Anharmonic zero-point energy of ClZnI

In dimensionless normal coordinates q ∈ ℝ⁴, without rotational and Coriolis terms, model ClZnI by H = Σωᵢ(pᵢ² + qᵢ²)/2 + V₃ + V₄ + 0.02Σqᵢ⁶, with pᵢ = −i∂ᵢ. In cm⁻¹, ω₁ = 446 (Zn–Cl stretch), ω₂ = 218 (Zn–I stretch), ω₃ = 86 (bend) and ω₄ = 86 (bend), and

V₃ = −15q₁³ − 19q₁²q₂ + 5.5q₁q₂² + 18(q₁q₃² + q₁q₄²) − 6.1q₂³ + 8.7(q₂q₃² + q₂q₄²),
V₄ = 0.89q₁⁴ + 0.9q₁²q₂² − 3.6(q₁²q₃² + q₁²q₄²) + 0.24q₂⁴ − 0.75(q₂²q₃² + q₂²q₄²) + 0.51(q₃⁴ + q₄⁴) + q₃²q₄².

These are the leading terms, rounded, of a fit to B3LYP/def2-TZVPP gradients, and the sextic wall is added by hand. Bound the lowest eigenvalue E. All claims are about this model, not about experiment.

Bounds, including any figure marked "at least", are rounded outwards (lower ones down, upper ones up), and the threshold for t is rounded up. Widths and percentages come from the printed numbers.

The wall is needed. Without it, the potential along q = t(−1, 0, 1, 0) is 266t² − 3t³ − 2.2t⁴, negative beyond t = 10.4, so a wave packet moved out there has arbitrarily low energy.

The harmonic ground state has energy 418, plus ¾(0.89 + 0.24 + 1.02) + ¼(0.9 − 7.2 − 1.5 + 1) = −0.0875 from V₄ and 0.15 from the wall. So E ≤ 418.0625. At second order, V₃'s mean slopes lower this by 1.75²/892 + 9.95²/436 = 0.23050, and its three-quantum states by 0.61785 (0.13107 from q₁q₃²). The result, 417.21415, is no bound.

For polynomials Wᵢ(q), ‖(∂ᵢ + Wᵢ)ψ‖² ≥ 0 says that pᵢ² ≥ ∂ᵢWᵢ − Wᵢ². So E ≥ L if the potential plus Σωᵢ(∂ᵢWᵢ − Wᵢ²)/2 − L is a sum of squares. A semidefinite program finds W and Gram matrices of sizes 16, 8, 8 and 3, which are then made exact and checked. The slack is the distance from L to the best upper bound, 417.207, relative to the 0.856 by which the harmonic state lies above that.

terms in Wᵢ | coefficients | L | slack | time
linear | 8 | 237.6 | 21000% | 200 ms
linear, and qᵢ², qᵢ³ | 14 | 376.5 | 4760% | 100 ms
any quadratic (without qᵢ³) | 22 | 360.0 | 6680% | 200 ms
cubic in qᵢ and one other mode | 42 | 417.08 | 15% | 200 ms
any cubic | 48 | 417.09 | 14% | 200 ms

Ritz's method gives E ≤ 417.832 with up to 2 quanta (15 states), 417.209 with up to 4 quanta (70 states) and 417.207 with up to 6 quanta (210 states). Up to 14 quanta change none of these digits.

The last certificate's largest terms are

W₁ ≈ 0.9984q₁ − 0.0366q₁q₂ − 0.0336q₁² + 0.0283q₃² + 0.0283q₄²
W₂ ≈ 1.0018q₂ − 0.0484 − 0.0279q₂² + 0.0228q₃² + 0.0228q₄²
W₃ ≈ 0.9955q₃ + 0.0639q₁q₃ + 0.0426q₂q₃ − 0.014q₁²q₃ + 0.0036q₃³
W₄ ≈ 0.9955q₄ + 0.0639q₁q₄ + 0.0426q₂q₄ − 0.014q₁²q₄ + 0.0036q₄³

To first order, 18q₁q₃² calls for 2·18/618 = 0.058 as the coefficient of q₁q₃ in W₃; the optimum has 0.064. The dual program is a relaxation: it minimizes the energy over moments of q that obey just these inequalities. The next table gives the fall in L when one Wᵢ alone is kept linear, and uncertified moments for linear W / cubic W / the best Ritz state.

mode | loss | ⟨q⟩ | ⟨q²⟩ | ⟨q⁴⟩
1 (446) | 77 | −0.114 / 0.004 / 0.004 | 0.985 / 0.505 / 0.504 | 41.21 / 0.77 / 0.76
2 (218) | 8.0 | 0.006 / 0.046 / 0.046 | 0.618 / 0.505 / 0.504 | 16.74 / 0.76 / 0.77
3 (86) | 0.13 | 0 | 1.211 / 0.503 / 0.502 | 59.06 / 0.79 / 0.75
4 (86) | 0.13 | 0 | 1.211 / 0.503 / 0.502 | 59.06 / 0.79 / 0.75

Of the first row's slack, the second row (one-mode terms) removes 77%, and the fourth (those and pairs of modes) 99.929%. For this model of ClZnI, 417.09 ≤ E ≤ 417.207, a width of 0.028% of E. The harmonic value 418 is too high by at least 0.79, and the second-order one is too high by at least 0.0071. With the wall raised from 0.02, the same methods give [417.30, 417.51] (width 0.21) at 0.06 and [417.94, 418.54] (width 0.60) at 0.2.

Gaps and ratios use the printed bounds unless stated. Intermediate decimals and uncertified values are each rounded from full precision. The final lower bound is the row 'any cubic', and needs its whole certificate, not just the terms printed.